The best order of 6 unequal ions in a linear harmonic trap

6 classical particles move on the x axis: 3 of kind A (charge q = 1, trap energy 0.5x² + 0.1x), 2 of kind B (charge q = 2, trap energy x² − 0.2x) and 1 of kind C (charge q = 3, trap energy 1.5x² − 0.6x). A pair at distance r adds qq′/r. Find the order in the ground state, and enclose its energy E₀.

Bounds, including the cost of other orders, are rounded outwards (lower ones down, upper ones up), and the closest rival's energy down and its slack up. Percentages come from the printed bounds.

In a fixed order each pair energy is convex in x′ − x, so it lies above its tangent at trial positions, a constant force qq′/r². The particles then decouple. With G the net force on one from the others and the linear term, minimizing kx²/2 − Gx, where k = q, gives E ≥ E_trial − Σ (kx − G)²/(2k) for that whole order. Take AAABCB at −2.71, −1.9, −1.19, −0.32, 0.89, 2.24. For each later particle, a row gives the distance, the pair energy and the force on that particle.
A₁ | 0.81, 1.23457, 1.5242 | 1.52, 0.65789, 0.4328 | 2.39, 0.83682, 0.3501 | 3.6, 0.83333, 0.2315 | 4.95, 0.40404, 0.0816
A₂ | 0.71, 1.40845, 1.9837 | 1.58, 1.26582, 0.8012 | 2.79, 1.07527, 0.3854 | 4.14, 0.48309, 0.1167
A₃ | 0.87, 2.29885, 2.6424 | 2.08, 1.44231, 0.6934 | 3.43, 0.58309, 0.17
B₄ | 1.21, 4.95868, 4.0981 | 2.56, 1.5625, 0.6104
C₅ | 1.35, 4.44444, 3.2922
particle | G | kx | slack
A₁ | −2.7202 | −2.71 | 5.2×10⁻⁵
A₂ | −1.8628 | −1.9 | 0.00069
A₃ | −1.1893 | −1.19 | 2.5×10⁻⁷
B₄ | −0.7148 | −0.64 | 0.0014
C₅ | 2.7162 | 2.67 | 0.00036
B₆ | 4.4709 | 4.48 | 2.1×10⁻⁵
The rows' pair energies sum to 3.96665 + 4.23263 + 4.32425 + 6.52118 + 4.44444, and the trap adds 10.99525. The minimum for AAABCB is therefore in [34.4818, 34.4845].

trial for AAABCB | lower | upper | gap/E₀
equal spacing 1 from −3, matched to the equilibrium | 26.7 | 35.9 | 27%
equilibrium rounded to 0.1 | 34.37 | 34.50 | 0.38%
equilibrium rounded to 0.01 | 34.4818 | 34.4845 | 0.0078%
equilibrium rounded to 0.001 | 34.484135 | 34.484184 | 0.00014%

The closest rival, AAABBC, taken at −2.727, −1.918, −1.215, −0.358, 0.679, 1.973, has the unbalanced forces −0.003, 0.006, 1×10⁻⁵, −0.007, 0.005, −0.002, so it can't go below its energy less its slack, 34.5016 − 0.0001 = 34.5015. Certifying all 60 orders at their equilibria, in interval arithmetic, took 0.09 s. The table has the lowest 14 and the highest two.
rank | order | spacings | E, at least
1 | AAABCB | 0.81, 0.71, 0.87, 1.22, 1.35 | 34.484179
2 | AAABBC | 0.81, 0.70, 0.86, 1.04, 1.29 | 34.5016
3 | AAACBB | 0.82, 0.72, 1.03, 1.21, 1.17 | 34.698
4 | AABACB | 0.83, 0.92, 0.83, 1.00, 1.34 | 34.727
5 | AABABC | 0.83, 0.91, 0.82, 0.83, 1.29 | 34.768
6 | AABBCA | 0.83, 0.93, 1.05, 1.23, 1.20 | 34.885
7 | AABBAC | 0.83, 0.92, 1.03, 0.83, 1.06 | 34.916
8 | AABCAB | 0.84, 0.94, 1.22, 0.99, 0.96 | 35.033
9 | AABCBA | 0.84, 0.94, 1.22, 1.24, 1.03 | 35.037
10 | ABAACB | 1.07, 0.83, 0.64, 0.98, 1.34 | 35.127
11 | ABAABC | 1.06, 0.83, 0.63, 0.82, 1.28 | 35.177
12 | AACABB | 0.85, 1.10, 0.95, 0.85, 1.16 | 35.251
13 | ABABCA | 1.07, 0.85, 0.84, 1.22, 1.20 | 35.256
14 | ABABAC | 1.07, 0.84, 0.82, 0.82, 1.06 | 35.295
59 | CBAAAB | 1.21, 0.77, 0.60, 0.63, 0.91 | 37.82
60 | CBBAAA | 1.23, 1.00, 0.80, 0.67, 0.78 | 37.98
The first equilibrium's energy is at most 34.484180. So 34.484179 ≤ E₀ ≤ 34.484180, and the ground state is AAABCB. Any other order costs at least 0.017 more, about 0.049% of E₀.